Is the CCSD density matrix that of any state? H₃GeAsH₂ with Ge–As at 4.1 Å, (6e, 6o)

The model geometry is Cs, with these bond lengths in Å: Ge–As 2.43; Ge–H1 1.54; Ge–H2, Ge–H3 1.54; As–H4, As–H5 1.52. Angles: H1–Ge–As 113°, H2–Ge–As 108°, H4–As–Ge 92°. Dihedrals: H1–Ge–As–H4 46°, H2–Ge–As–H4 167°, H3–Ge–As–H4 −75°. From there Ge–As is set to 4.1 Å, the pieces moving rigidly. H is the Coulomb Hamiltonian of 6 electrons in the 6 natural orbitals of a ¹A′ CASSCF/def2-SVP solution, with 32 inner orbitals (23 a′, 9 a″) kept full. This finite model is defined by its integrals in double precision, and its lower bounds say nothing about the continuum.

Orbitals (Cs labels; main atomic weights):
1 (a′): σ(Ge–H2, Ge–H3); H2/H3 1s 48%, Ge 4s 27%
2 (a″): σ(Ge–H2, Ge–H3); H2/H3 1s 57%, Ge 4p 41%
3 (a′): σ(Ge–As); As 4p 53%, Ge 4p 38%
4 (a′): σ*(Ge–As); As 4p 47%, Ge 4p 40%
5 (a′): σ*(Ge–H2, Ge–H3); H2/H3 1s 45%, Ge 4p 27%
6 (a″): σ*(Ge–H2, Ge–H3); Ge 4p 54%, H2/H3 1s 41%

The determinant Φ with occupations |222000⟩ lies at −4311.8021 hartree. E is H's lowest singlet eigenvalue, in millihartree (mEh) from there, and −E will be called the correlation energy. Which positivity conditions do the CCSD moments break, and does that take the CCSD energy below E?

Energy bounds are rounded outwards (lower ones down, upper ones up), and the Hartree–Fock, MP2, CCSD and CCSD(T) energies towards E. The bounds' gaps, and the percentages that follow, come from the printed numbers.

⟨H⟩ is linear in the one- and two-electron density matrices (the moments), so its minimum under conditions that every state obeys is a lower bound, here certified in interval arithmetic. The minimizing moments are called the optimum. With annihilators a, occupations n = a†a and their total N, ⟨B†B⟩ ≥ 0 for any linear combination B of monomials aa (D), a†a† (Q) or a†a (G). For aaa (T1) or a†aa (T2), the three-electron terms cancel in ⟨B†B + BB†⟩ ≥ 0. The moments are spin-invariant, and obey the sum rules ⟨X(N − 6)⟩ = ⟨XS_z⟩ = 0 for X = 1 or a†a.

Full CI (95 ¹A′ functions) gives a state Ψ with the leading weights |222000⟩ 0.734, |220200⟩ 0.243, |112011⟩ 0.0060, |202020⟩ 0.0031, |202002⟩ 0.0024, |022020⟩ 0.0021. Ψ proves E ≤ −96.715 and is numerically exact, so a lower bound's gap to that is its own slack. MP2, CCSD (iterated from the CISD amplitudes) and CCSD(T) are floating-point values for the same H, on the restricted Hartree–Fock solution that Φ relaxes to. Its HOMO–LUMO gap is 0.22 hartree. In mEh from Φ, it lies at −0.226, MP2 at −50.252, CCSD at −95.613 and CCSD(T) at −96.485.

The CCSD moments are symmetrized matrix elements between its left (Λ) and right states. They obey the sum rules and give its energy, but since the two states differ, squares need not be positive. Like the optima, they are uncertified. In this selection, n with no arrow counts both spins, and S is an orbital's spin.
rounded mean of | Ψ | CCSD | DQG+T1+T2 | DQG
n₁ | 1.982 | 1.982 | 1.982 | 1.978
n₂ | 1.973 | 1.974 | 1.973 | 1.971
n₃ | 1.502 | 1.513 | 1.502 | 1.509
n₄ | 0.499 | 0.488 | 0.499 | 0.493
n₅ | 0.025 | 0.024 | 0.025 | 0.027
n₆ | 0.019 | 0.018 | 0.019 | 0.022
a†₄↑a†₄↓a₃↓a₃↑ | −0.430 | −0.428 | −0.430 | −0.428
a†₅↑a†₅↓a₂↓a₂↑ | −0.063 | −0.063 | −0.063 | −0.068
a†₆↑a†₆↓a₂↓a₂↑ | −0.057 | −0.056 | −0.057 | −0.064
S₁·S₂ | −0.007 | −0.007 | −0.007 | −0.005
S₅·S₆ | −0.007 | −0.006 | −0.007 | −0.003

An eigenvalue is the least value of a condition's mean square over B with coefficients of norm 1. For the CCSD moments:
condition | eigenvalue | its operator B
D | −0.00043 | 0.54 a₅↓a₄↑ − 0.54 a₅↑a₄↓ + 0.40 a₅↓a₅↑ + 0.33 a₆↓a₆↑ + 0.33 a₄↓a₄↑ + …
Q | −0.00027 | 0.55 a†₁↑a†₃↓ − 0.55 a†₁↓a†₃↑ + 0.37 a†₃↑a†₃↓ + 0.33 a†₂↑a†₂↓ + 0.31 a†₁↑a†₁↓ + …
G | −0.00050 | 0.34 a†₂↑a₆↑ + 0.34 a†₂↓a₆↓ − 0.33 a†₁↑a₅↑ − 0.33 a†₁↓a₅↓ − 0.32 a†₃↑a₅↑ + …
T1 | −0.00011 | 0.58 a₄↑a₃↓a₃↑ + 0.42 a₆↑a₃↓a₂↑ + 0.38 a₅↑a₃↓a₃↑ − 0.32 a₆↑a₃↑a₂↓ − 0.31 a₅↑a₃↓a₁↑ + …
T2 | −0.0021 | 0.52 a†₃↓a₄↓a₄↑ − 0.44 n₄↓a₃↑ − 0.44 n₄↑a₃↑ + 0.33 n₃↓a₃↑ − 0.20 n₅↓a₃↑ + …

CCSD violates D, for example on orbitals 3 [σ(Ge–As)], 4 [σ*(Ge–As)] and 5 [σ*(Ge–H2, Ge–H3)]. Take B₁ = a₃↓a₃↑, B₂ = a₄↓a₄↑ and B₃ = a₅↓a₄↑.
rounded mean of | Ψ | CCSD
B₁†B₁ = n₃↑n₃↓ | 0.750094 | 0.755756
B₂†B₂ = n₄↑n₄↓ | 0.248292 | 0.243021
B₃†B₃ = n₄↑n₅↓ | 0.003584 | 0.000593
B₁†B₂ = a†₃↑a†₃↓a₄↓a₄↑ | −0.430370 | −0.427865
B₁†B₃ = a†₃↑a†₃↓a₅↓a₄↑ | −0.006382 | −0.008446
B₂†B₃ = n₄↑a†₄↓a₅↓ | 0.002530 | 0.004093
For B = 4B₁ + 7B₂ + 9B₃, the last column gives ⟨B†B⟩ = 16×0.755756 + 49×0.243021 + 81×0.000593 − 56×0.427865 − 72×0.008446 + 126×0.004093 = −0.004676, against 0.216672 in Ψ.

CCSD violates Q, for example on orbitals 1 [σ(Ge–H2, Ge–H3)], 3 [σ(Ge–As)] and 4 [σ*(Ge–As)]. Take B₁ = a†₄↑a†₄↓, B₂ = a†₃↑a†₃↓ and B₃ = a†₁↑a†₃↓.
rounded mean of | Ψ | CCSD
B₁†B₁ = (1−n₄↑)(1−n₄↓) = 1 − n₄↑ − n₄↓ + n₄↑n₄↓ | 0.74885 | 0.75458
B₂†B₂ = (1−n₃↑)(1−n₃↓) = 1 − n₃↑ − n₃↓ + n₃↑n₃↓ | 0.24810 | 0.24299
B₃†B₃ = (1−n₁↑)(1−n₃↓) = 1 − n₁↑ − n₃↓ + n₁↑n₃↓ | 0.00239 | 0.00025
B₁†B₂ = a₄↓a₄↑a†₃↑a†₃↓ = a†₃↑a†₃↓a₄↓a₄↑ | −0.43037 | −0.42787
B₁†B₃ = a₄↓a₄↑a†₁↑a†₃↓ = a†₁↑a†₃↓a₄↓a₄↑ | −0.00323 | −0.00654
B₂†B₃ = −(1 − n₃↓)a†₁↑a₃↑ | 0.00122 | 0.00335
For B = 4B₁ + 7B₂ + 9B₃, the last column gives ⟨B†B⟩ = 16×0.75458 + 49×0.24299 + 81×0.00025 − 56×0.42787 − 72×0.00654 + 126×0.00335 = −0.00946, against 0.15253 in Ψ.

CCSD violates T1, for example on orbitals 1 [σ(Ge–H2, Ge–H3)], 3 [σ(Ge–As)], 4 [σ*(Ge–As)] and 5 [σ*(Ge–H2, Ge–H3)]. Take B₁ = a₅↑a₄↓a₄↑, B₂ = a₅↑a₃↓a₃↑, B₃ = a₄↑a₁↓a₁↑ and B₄ = a₄↑a₃↓a₃↑, with {B₂†, B₃} = 0 (braces are anticommutators).
rounded mean of | Ψ | CCSD
{B₁†, B₁} = n₄↑n₄↓n₅↑ + (1−n₄↑)(1−n₄↓)(1−n₅↑) = 1 − n₄↑ − n₄↓ − n₅↑ + n₄↑n₄↓ + n₄↑n₅↑ + n₄↓n₅↑ | 0.742956 | 0.743157
{B₂†, B₂} = n₃↑n₃↓n₅↑ + (1−n₃↑)(1−n₃↓)(1−n₅↑) | 0.253760 | 0.254244
{B₃†, B₃} = n₁↑n₁↓n₄↑ + (1−n₁↑)(1−n₁↓)(1−n₄↑) | 0.248477 | 0.247241
{B₄†, B₄} = n₃↑n₃↓n₄↑ + (1−n₃↑)(1−n₃↓)(1−n₄↑) | 0.001362 | 0.001165
{B₁†, B₂} = [n₅↑ + (1−n₅↑)]a†₄↑a†₄↓a₃↓a₃↑ = a†₄↑a†₄↓a₃↓a₃↑ | −0.430370 | −0.427865
{B₁†, B₃} = [n₄↑ + (1−n₄↑)]a†₄↓a†₅↑a₁↓a₁↑ = a†₄↓a†₅↑a₁↓a₁↑ | −0.008966 | −0.009265
{B₁†, B₄} = [n₄↑ + (1−n₄↑)]a†₄↓a†₅↑a₃↓a₃↑ = a†₄↓a†₅↑a₃↓a₃↑ | 0.006382 | 0.008446
{B₂†, B₄} = [n₃↑n₃↓ − (1−n₃↑)(1−n₃↓)]a†₅↑a₄↑ = −(1 − n₃↑ − n₃↓)a†₅↑a₄↑ | −0.005753 | −0.007761
{B₃†, B₄} = [n₄↑ + (1−n₄↑)]a†₁↑a†₁↓a₃↓a₃↑ = a†₁↑a†₁↓a₃↓a₃↑ | 0.003620 | 0.003812
For B = 18B₁ + 33B₂ − B₃ + 91B₄, the last column gives ⟨B†B + BB†⟩ = 324×0.743157 + 1089×0.254244 + 0.247241 + 8281×0.001165 − 1188×0.427865 + 36×0.009265 + 3276×0.008446 − 6006×0.007761 − 182×0.003812 = −0.058144, against 3.328873 in Ψ.

CCSD violates T2, for example on orbitals 3 [σ(Ge–As)], 4 [σ*(Ge–As)] and 5 [σ*(Ge–H2, Ge–H3)]. Take B₁ = a†₃↓a₄↓a₄↑, B₂ = n₃↓a₃↑, B₃ = n₄↓a₃↑ and B₄ = n₅↓a₃↑, with {B₁†, B₄} = 0.
rounded mean of | Ψ | CCSD
{B₁†, B₁} = (1−n₃↓)n₄↑n₄↓ + n₃↓(1−n₄↑)(1−n₄↓) = n₃↓ − n₃↓n₄↑ − n₃↓n₄↓ + n₄↑n₄↓ | 0.99631 | 0.99701
{B₂†, B₂} = n₃↑n₃↓ + (1−n₃↑)n₃↓ | 0.75100 | 0.75638
{B₃†, B₃} = n₃↑n₄↓ + (1−n₃↑)n₄↓ | 0.24972 | 0.24422
{B₄†, B₄} = n₃↑n₅↓ + (1−n₃↑)n₅↓ | 0.01252 | 0.01202
{B₁†, B₂} = a†₄↑a†₄↓a₃↓a†₃↓a₃↓a₃↑ = a†₄↑a†₄↓a₃↓a₃↑ | −0.43037 | −0.42787
{B₁†, B₃} = a†₄↓a₄↓a₃↑a†₄↑a†₄↓a₃↓ = −a†₄↑a†₄↓a₃↓a₃↑ | 0.43037 | 0.42787
{B₂†, B₃} = n₃↑n₃↓n₄↓ + (1−n₃↑)n₃↓n₄↓ = n₃↓n₄↓ | 0.00148 | 0.00120
{B₂†, B₄} = n₃↑n₃↓n₅↓ + (1−n₃↑)n₃↓n₅↓ = n₃↓n₅↓ | 0.00907 | 0.01167
{B₃†, B₄} = n₃↑n₄↓n₅↓ + (1−n₃↑)n₄↓n₅↓ = n₄↓n₅↓ | 0.00304 | 0.00000
For B = 12B₁ + 7B₂ − 21B₃ − 7B₄, the last column gives ⟨B†B + BB†⟩ = 144×0.99701 + 49×0.75638 + 441×0.24422 + 49×0.01202 − 168×0.42787 − 504×0.42787 − 294×0.00120 − 98×0.01167 + 294×0.00000 = −0.10304, against 1.36878 in Ψ.

The lower bounds L are:
conditions | L | gap over −E | seconds
DQ | −131.948 | 36% | 0.06
DQG | −99.991 | 3.4% | 0.1
DQG+T1 | −97.213 | 0.51% | 0.2
DQG+T1+T2 | −96.752 | 0.038% | 0.7
Each comes with an identity ⟨H⟩ − L = a sum of squares, which holds for any moments that obey the sum rules. Split by condition, the certificates found give, in mEh:
certificate | moments | D | Q | G | T1 | T2 | rounding | ⟨H⟩ − L
DQ | Ψ | 18.061 | 17.171 | – | – | – | 0.001 | 35.233
DQ | CCSD | 18.711 | 17.625 | – | – | – | −0.001 | 36.335
DQG | Ψ | 0.519 | 0.517 | 2.240 | – | – | 0.000 | 3.276
DQG | CCSD | 0.563 | 0.699 | 3.117 | – | – | −0.001 | 4.378
DQG+T1 | Ψ | 0.031 | 0.040 | 0.090 | 0.337 | – | 0.000 | 0.498
DQG+T1 | CCSD | 0.128 | 0.094 | 0.698 | 0.680 | – | 0.000 | 1.600
DQG+T1+T2 | Ψ | 0.001 | 0.003 | 0.003 | 0.005 | 0.024 | 0.001 | 0.037
DQG+T1+T2 | CCSD | 0.054 | 0.091 | 0.075 | 0.036 | 0.882 | 0.001 | 1.139

CCSD is at least 1.102 mEh above E (about 1.1% of −E), although no state has its moments. CCSD(T) is at least 0.230 mEh above E (about 0.24% of −E). MP2 is at least 46.463 mEh above E (about 48% of −E).